Contact forces on a line: energy bounds for AAAABBB with masses 1 : 4

Particles on a continuous line, at zero total momentum, have H = Σpᵢ²/2mᵢ − Σgᵢⱼ δ(xᵢ − xⱼ), with ħ = 1, masses m_A = 1 and m_B = 4, and couplings g_AA = 3, g_AB = 3 and g_BB = 1. Like particles are bosons. Bound the bottom E of the spectrum of AAAABBB, and test its stability.

Bounds given as decimals are rounded outwards (lower ones down, upper ones up), and decimal values of ε down. Percentages come from the printed numbers.

Pairs. If the kinetic energy is shared out as Σaᵢⱼpᵢⱼ², with pᵢⱼ conjugate to xᵢ − xⱼ, each attractive pair contributes at least −g²/4a. With μ the reduced mass, the naive a = 1/(12μ) drops the pairs' overall motion, and Hall and Post's a = (mᵢ + mⱼ)/(2μΣm) does not. Their optimized version also mixes spectators' momenta into each pᵢⱼ (particles are numbered alphabetically). Percentages are gaps to the best upper bound, relative to its size.
The attractive pairs AA, AB and BB get a = (1/6, 5/48, 1/24) and E ≥ 6 × (−27/2) + 12 × (−108/5) + 3 × (−6) = −1791/5 (121%), or a = (1/8, 25/128, 1/8) and E ≥ 6 × (−18) + 12 × (−288/25) + 3 × (−2) = −6306/25 (56%). With p₁₂ = (p₁ − p₂)/2, p₁₅ = (p₁ − p₅)/2 − (2/11)(p₂ + p₃ + p₄) − (1/6)(p₆ + p₇) and p₅₆ = (p₅ − p₆)/2, the shares can be a = (0.22709, 0.19568, 0.050706), rounded down, and E ≥ −212.3 (31%).

Orderings. Cut space into the orderings of the particles, and split each contact's g into shares y and y′ for the two orderings that meet there. In one ordering, give the particles numbers u that step up by y from left to right. Completing the squares |∂ᵢΨ + 2mᵢuᵢΨ|², with Σmu shifted to 0, absorbs those shares and leaves the energy ε = −2[Σmu² − (Σmu)²/Σm], so E ≥ min ε. One choice is y = g/2. Another is Barta's, 2mᵢuᵢ = −∂ᵢ ln ψ for ψ = exp(−Σκᵢⱼ|xᵢ − xⱼ|) with κ = μg, and then ε is ψ's local energy. Mirror images are counted together.
Here κ = 3/2 (AA), 12/5 (AB) and 2 (BB).
ordering | ε for y = g/2 | 2mu from ψ | its ε
AAAABBB | −1079/8 | −117/10, −87/10, −57/10, −27/10, 28/5, 48/5, 68/5 | −8237/50
AAABABB | −6231/32 | −117/10, −87/10, −57/10, 4/5, 21/10, 48/5, 68/5 | −7973/50
AAABBAB | −1287/8 | −117/10, −87/10, −57/10, 4/5, 24/5, 69/10, 68/5 | −8621/50
AAABBBA | −2735/32 | −117/10, −87/10, −57/10, 4/5, 24/5, 44/5, 117/10 | −10181/50
AABAABB | −453/2 | −117/10, −87/10, −4, −9/10, 21/10, 48/5, 68/5 | −7277/50
AABABAB | −8055/32 | −117/10, −87/10, −4, −9/10, 24/5, 69/10, 68/5 | −317/2
AABABBA | −149 | −117/10, −87/10, −4, −9/10, 24/5, 44/5, 117/10 | −1897/10
AABBAAB | −1527/8 | −117/10, −87/10, −4, 0, 39/10, 69/10, 68/5 | −8141/50
AABBABA | −4407/32 | −117/10, −87/10, −4, 0, 39/10, 44/5, 117/10 | −9701/50
AABBBAA | −69 | −117/10, −87/10, −4, 0, 4, 87/10, 117/10 | −10829/50
ABAAABB | −8967/32 | −117/10, −44/5, −39/10, −9/10, 21/10, 48/5, 68/5 | −6149/50
ABAABAB | −2439/8 | −117/10, −44/5, −39/10, −9/10, 24/5, 69/10, 68/5 | −6797/50
ABAABBA | −6127/32 | −117/10, −44/5, −39/10, −9/10, 24/5, 44/5, 117/10 | −8357/50
ABABAAB | −9567/32 | −117/10, −44/5, −39/10, 0, 39/10, 69/10, 68/5 | −7013/50
ABABABA | −234 | −117/10, −44/5, −39/10, 0, 39/10, 44/5, 117/10 | −8573/50
ABBAAAB | −2047/8 | −117/10, −44/5, −24/5, 9/10, 39/10, 69/10, 68/5 | −6797/50
BAAAABB | −2847/8 | −68/5, −69/10, −39/10, −9/10, 21/10, 48/5, 68/5 | −4589/50
BAAABAB | −12159/32 | −68/5, −69/10, −39/10, −9/10, 24/5, 69/10, 68/5 | −5237/50
BAABAAB | −369 | −68/5, −69/10, −39/10, 0, 39/10, 69/10, 68/5 | −5453/50
Halving is limited by BAAABAB, where u = (0, 3/2, 3, 9/2, 6, 15/2, 9) and E ≥ −2[2223/4 − (153/2)²/16] = −12159/32 (135%). Barta's choice is limited by AABBBAA, and gives E ≥ −10829/50 (34%).

Best shares. Maximizing min ε, with y + y′ ≥ g at each contact, is a convex problem, whose solution is rounded here. The last column compares its multipliers with the orderings' probabilities in the best one-term trial state, each rounded so that they add up to 1.
ordering | y | ε | probability
AAAABBB | 1.5, 1.5, 1.5, 2.03, 0.5, 0.5 | −163.6 | 0.049 / 0.049
AAABABB | 1.5, 1.5, 2.54, 0.97, 0.65, 0.5 | −164.0 | 0.051 / 0.051
AAABBAB | 1.5, 1.5, 2.57, 0.5, 2.35, −0.7 | −163.5 | 0.060 / 0.057
AAABBBA | 1.5, 1.5, 2.6, 0.5, 0.5, 3.7 | −163.8 | 0.103 / 0.089
AABAABB | 1.5, 3.08, 0.46, 1.5, 0.68, 0.5 | −163.8 | 0.045 / 0.049
AABABAB | 1.5, 3.09, 0.43, 1.17, 2.32, −0.7 | −164.0 | 0.055 / 0.055
AABABBA | 1.5, 3.11, 0.4, 1.22, 0.5, 3.7 | −164.3 | 0.097 / 0.085
AABBAAB | 1.5, 3.13, 0.5, 1.83, 1.5, −0.65 | −164.1 | 0.056 / 0.059
AABBABA | 1.5, 3.14, 0.5, 1.78, −0.16, 3.65 | −163.3 | 0.103 / 0.092
AABBBAA | 1.5, 3.16, 0.5, 0.5, 3.16, 1.5 | −164.1 | 0.064 / 0.055
ABAAABB | 3.64, −0.08, 1.5, 1.5, 0.7, 0.5 | −163.6 | 0.033 / 0.040
ABAABAB | 3.64, −0.09, 1.5, 1.21, 2.3, −0.7 | −164.1 | 0.041 / 0.046
ABAABBA | 3.64, −0.11, 1.5, 1.26, 0.5, 3.7 | −164.0 | 0.074 / 0.070
ABABAAB | 3.65, −0.13, 1.72, 1.79, 1.5, −0.66 | −163.8 | 0.042 / 0.049
ABABABA | 3.66, −0.14, 1.74, 1.74, −0.14, 3.66 | −163.8 | 0.040 / 0.038
ABBAAAB | 3.69, 0.5, 1.28, 1.5, 1.5, −0.64 | −163.6 | 0.039 / 0.045
BAAAABB | −0.64, 1.5, 1.5, 1.5, 0.72, 0.5 | −163.5 | 0.017 / 0.026
BAAABAB | −0.64, 1.5, 1.5, 1.24, 2.28, −0.69 | −164.0 | 0.020 / 0.029
BAABAAB | −0.65, 1.5, 1.76, 1.76, 1.5, −0.65 | −163.9 | 0.011 / 0.016
So E ≥ −164.3, and with six decimals in y, E ≥ −163.8 (1.1%, 0.2 s).

Upper bounds. The state exp(−Σ c × gap between neighbours) is continuous if each rate c depends only on the two groups that the gap separates, and an ordering then has weight Π1/c, as does its mirror image.
Barta's ψ has c = 117/10 (A|AAABBB), 68/5 (B|AAAABB), 102/5 (AA|AABBB), 41/2 (AB|AAABB), 116/5 (BB|AAAAB), 261/10 (AAA|ABBB), 122/5 (AAB|AABB), 253/10 (ABB|AAAB) and 144/5 (BBB|AAAA), and the weighted mean of its ε gives E ≤ −157.2. Rates (11, 17, 19, 23, 26, 25, 26, 28, 29) give −161.0, and a sum of six such terms gives −162.0 (6.5 s).

Result. The same method bounds the fragments, whose energies are the break-up thresholds. For the whole cluster, −163.8 ≤ E ≤ −162.0. The thresholds obey E(AAAABB) ≥ −103.0, E(AAABBB) ≥ −101.6, E(AAABB) + E(AB) ≥ −63.7 and E(AABBB) + E(AA) ≥ −58.0, and the rest are no lower than the last, so AAAABBB is stable by at least 59.